Onsager's bound for 48 ions in a round harmonic trap

48 classical point ions move in three dimensions: 3 of kind A (charge q = 1, stiffness s = 1), 15 of kind B (charge q = 1, stiffness s = 4) and 30 of kind C (charge q = 2, stiffness s = 6). A pair at distance r has the energy qq′/r, and the trap gives each particle qsρ²/2, where ρ is its distance from the centre. A charge 10 of the same sign is fixed at the centre. Enclose the lowest energy E₀.

Bounds are rounded outwards (lower ones down, upper ones up). Percentage gaps come from the printed bounds.

Onsager's idea is to smear each charge over a ball of radius a. By Newton's theorem that can only lower the repulsions, and it adds the self-energy 3q²/(5a). The result is a charged fluid, whose energy is convex in its density, so it can't lie below the fluid's equilibrium.

The fluid. A layer that encloses the charge y balances at ρ³ = y/s, and adds (3/2)(sy²)^(1/3) per unit charge, whose integral is 0.9(sy⁵)^(1/3). Stiffer kinds lie inside, with empty gaps between them.
kind | y | ρ | energy
C | 10 to 70 | 1.186 to 2.268 | 1868.5
B | 70 to 85 | 2.596 to 2.77 | 649.0
A | 85 to 88 | 4.397 to 4.448 | 88.0
The total is 2605.5.

Smearing also raises a particle's trap energy by (3/10)qsa². The two costs are least at a³ = q/s, when the ball has the fluid's density, and then total 0.9q²/a. The table uses the unrounded a.
kind | a | cost each | cost in all
A | 1 | 0.9 | 2.7
B | 0.63 | 1.42866 | 21.4
C | 0.6934 | 5.1921 | 155.8
Subtracting 179.9 gives E₀ ≥ 2425.6.

The best of 300 numerical descents gives 2425.6 ≤ E₀ ≤ 2437.9. Its particles lie at these ρ:
kind | fluid | crystal | 2a | median distance to the nearest particle of any kind
A | 4.40–4.45 | 3 at 4.38 | 2.00 | 2.57
B | 2.60–2.77 | 15 at 2.61–2.63 | 1.26 | 1.24
C | 1.19–2.27 | 30 at 1.74–1.87 | 1.39 | 1.17

Overlapping balls account for 2.1% of the gap (uncertified, from unrounded values): 36 BC pairs within 1.32, the closest at 1.18 (under 0.1%) and 77 CC pairs within 1.39, the closest at 1.14 (2.1%). The rest is the smeared crystal's energy above the fluid's. Relative to the correlation energy, 167.6, by which the crystal undercuts the 2605.5 of the fluid, the gap is 7.3%. Other shapes, each at its best size, do no better:
smearing | lower bound | gap
hollow spheres | 2416.6 | 13%
Gaussian clouds | 2419.5 | 11%
balls of one radius, 0.688 | 2425.1 | 7.6%

By the virial theorem the trap holds a third of E₀, so in any ground state its energy is between 808.5 and 812.7.